An acceptor in a cubic valence band without spin–orbit coupling under uniaxial strain

The Luttinger parameters are γ₁ = 1, γ₂ = 0.05 and γ₃ = 0.3. With spin-1 matrices J, in effective atomic units, H = 0.6p² − 0.15Σ_a p_a²J_a² − 0.9Σ_(a<b) p_ap_b(J_aJ_b + J_bJ_a) − 0.25J_z² − 1/r. Enclose E, the lowest level with F_z = L_z + J_z ≡ 1 mod 4 and even parity, in the 3D continuum.

Bounds, including intermediate ones, are rounded outwards (lower ones down, upper ones up), and each ε up to which W ≥ 0 is proved is rounded down; even an exact value may get a small safety margin. Gaps and percentages come from the printed numbers.

The bands' inverse masses are 0.9 and 1.2 along [001], and 0.4 and 2.2 along [111]. At p = 0 the states J_z = 1, 0, −1 have energies −0.25, 0 and −0.25, so the lowest edge is E₀ = −0.25. The kinetic energy is ½p·Gp for a 9×9 matrix G, whose symmetric choice has eigenvalues 0 (×3), 0.3 (×2), 1.8 (×3) and 3. The momenta commute, so 0.15iε_abc J_c can be added to G_ab for free, which makes them 0.15 (×5), 1.65 (×3) and 3.3.

The kinetic energy is at least 0.0745p², and the sector's lowest Coulomb level has n = 1, so E ≥ −1/(2·0.149·1²) − 0.25 ≥ −3.6058. From above, the trial function e^(−λr) with nℓ, m, spin = 1s, 0, 1 has ⟨H⟩ = 0.5λ² − λ − 0.25, and λ = 1 gives E ≤ −0.75.

To prove E ≥ ε, show that H − ε has no negative eigenvalue. For a share t of the kinetic energy, write H − ε = [t(p² + λ²)/2 − 1/r] + W. The bracket is diagonal in the Sturmians, which are Coulomb functions with the common exponent λ and ⟨1/r⟩ = 1. Its entries are tλn − 1, with n = radial nodes + ℓ + 1, so only the first few are negative. W is a sum of squares ‖Xψ‖². Projecting each Xψ on a few Sturmians can only lower it, and leaves a finite matrix (Bazley–Fox).

Take t = 0.14, λ = 4.6 and ε = −1.7313, so that W = ½p·(G − 0.14)p + diag(0.0001, 0.2501, 0.0001). Drop the last term, which is positive. Let c₁ to c₇ be ψ's coefficients on (nℓ, m, spin) = (1s, 0, 1), (2s, 0, 1), (3s, 0, 1), (3d, 2, −1), (3d, 1, 0), (3d, 0, 1), (3d, −2, −1). The bracket is nonnegative on all others, and on these it gives
  −0.356c₁² + 0.288c₂² + 0.932c₃² + 0.932c₄² + 0.932c₅² + 0.932c₆² + 0.932c₇².
Projected on n ≤ 2, the term in p·(G − t)p adds
  1.484(c₁ − (√3/3)c₃ + (35/43)c₄ − (30√2/43)c₅ + (5√6/129)c₆ − (25/43)c₇)²
  + 1.455(c₄ − 0.3548c₅ + 0.5988c₆ + 0.4824c₇)²
  + 0.4656(c₅ + 1.604c₆ − 1.293c₇)²
  + 0.1300(c₆ − 0.5941c₇)²
  + 0.08388(c₇)².
The sum has the diagonal 1.13, 0.288, 1.43, 3.37, 3.03, 2.79, 2.68. Eliminating c₇ down to c₁ gives the pivots 2.68, 2.61, 2.99, 1.89, 1.08, 0.288, 0.016. With no negative pivots, E ≥ −1.7313.

Now every square is projected on n ≤ N + 1 and ℓ ≤ max ℓ + 1. The upper bound is Rayleigh–Ritz's on n ≤ N, with its own λ, and both are checked in interval arithmetic.
N | max ℓ | functions | λ | t | lower | upper | gap/binding | seconds, given λ
1 | 0 | 1 | 4.5 | 0.14 | −1.72 | −0.75 | 1.2 | 0.04
2 | 1 | 2 | 4 | 0.14 | −1.67 | −0.75 | 1.2 | 0.05
3 | 2 | 7 | 4 | 0.12 | −1.24 | −0.950 | 0.36 | 0.04
5 | 4 | 24 | 4 | 0.1 | −1.105 | −1.017 | 0.11 | 0.06
7 | 5 | 48 | 4 | 0.1 | −1.076 | −1.025 | 0.064 | 0.05
10 | 6 | 124 | 4 | 0.1 | −1.057 | −1.0410 | 0.020 | 0.09
14 | 7 | 212 | 4 | 0.1 | −1.0527 | −1.0425 | 0.013 | 0.2
20 | 8 | 500 | 6 | 0.044 | −1.0488 | −1.0462 | 0.0033 | 0.7
24 | 9 | 640 | 4 | 0.099 | −1.0486 | −1.0462 | 0.0030 | 1
The binding energy obeys 0.7962 ≤ E₀ − E ≤ 0.7986, and relative gaps use its lower end. The earlier lower bounds fall short of the best upper one by 321% (G's least eigenvalue) and 86% (the worked projection).

Keeping only the lowest angular momenta, at N = 14 and the same λ, with t searched afresh:
max ℓ | its weight in ψ at N = 24 (uncertified) | lower | upper
0 | 0.8059 | −1.57 | −0.74
2 | 0.1604 | −1.16 | −0.964
4 | 0.0284 | −1.067 | −1.028

At N = 14 and λ = 4, a small t leaves more Sturmians with tλn < 1, and a large t makes W ≥ 0 fail sooner:
t | 1/(tλ) | W ≥ 0 is proved up to ε = | lower
0.01 | 25.0 | −0.3300 | none found
0.03 | 8.33 | −0.4900 | −1.063
0.06 | 4.17 | −0.7300 | −1.0544
0.1 | 2.50 | −1.0500 | −1.0527
0.12 | 2.08 | −1.2100 | −1.211

The best Ritz function's moments (uncertified), with the first trial's in brackets, are ⟨1/r⟩ ≈ 1.63 (1.00), ⟨r⟩ ≈ 1.00 (1.50), ⟨p²⟩ ≈ 4.09 (1.00), ⟨J_z⟩ ≈ 0.711 (1.00) and ⟨J_z²⟩ ≈ 0.931 (1.00).

Other levels, bounded the same way:
sector | level | lower | upper | level − E ≥ | ≤
F_z ≡ 0 mod 4, even | 1 | −0.8722 | −0.8686 | 0.1740 | 0.1800
F_z ≡ 1 mod 4, odd | 1 | −0.45890 | −0.45829 | 0.58730 | 0.59031
F_z ≡ 0 mod 4, odd | 1 | −0.5453 | −0.5415 | 0.5009 | 0.5071

Varying the coefficient of J_z²:
coefficient of J_z² | E₀ | binding at least | at most
0 | 0 | 0.8162 | 0.8191
−0.125 | −0.125 | 0.8055 | 0.8082
−0.25 | −0.25 | 0.7962 | 0.7986
−0.5 | −0.5 | 0.7812 | 0.7837
−1 | −1 | 0.7602 | 0.7626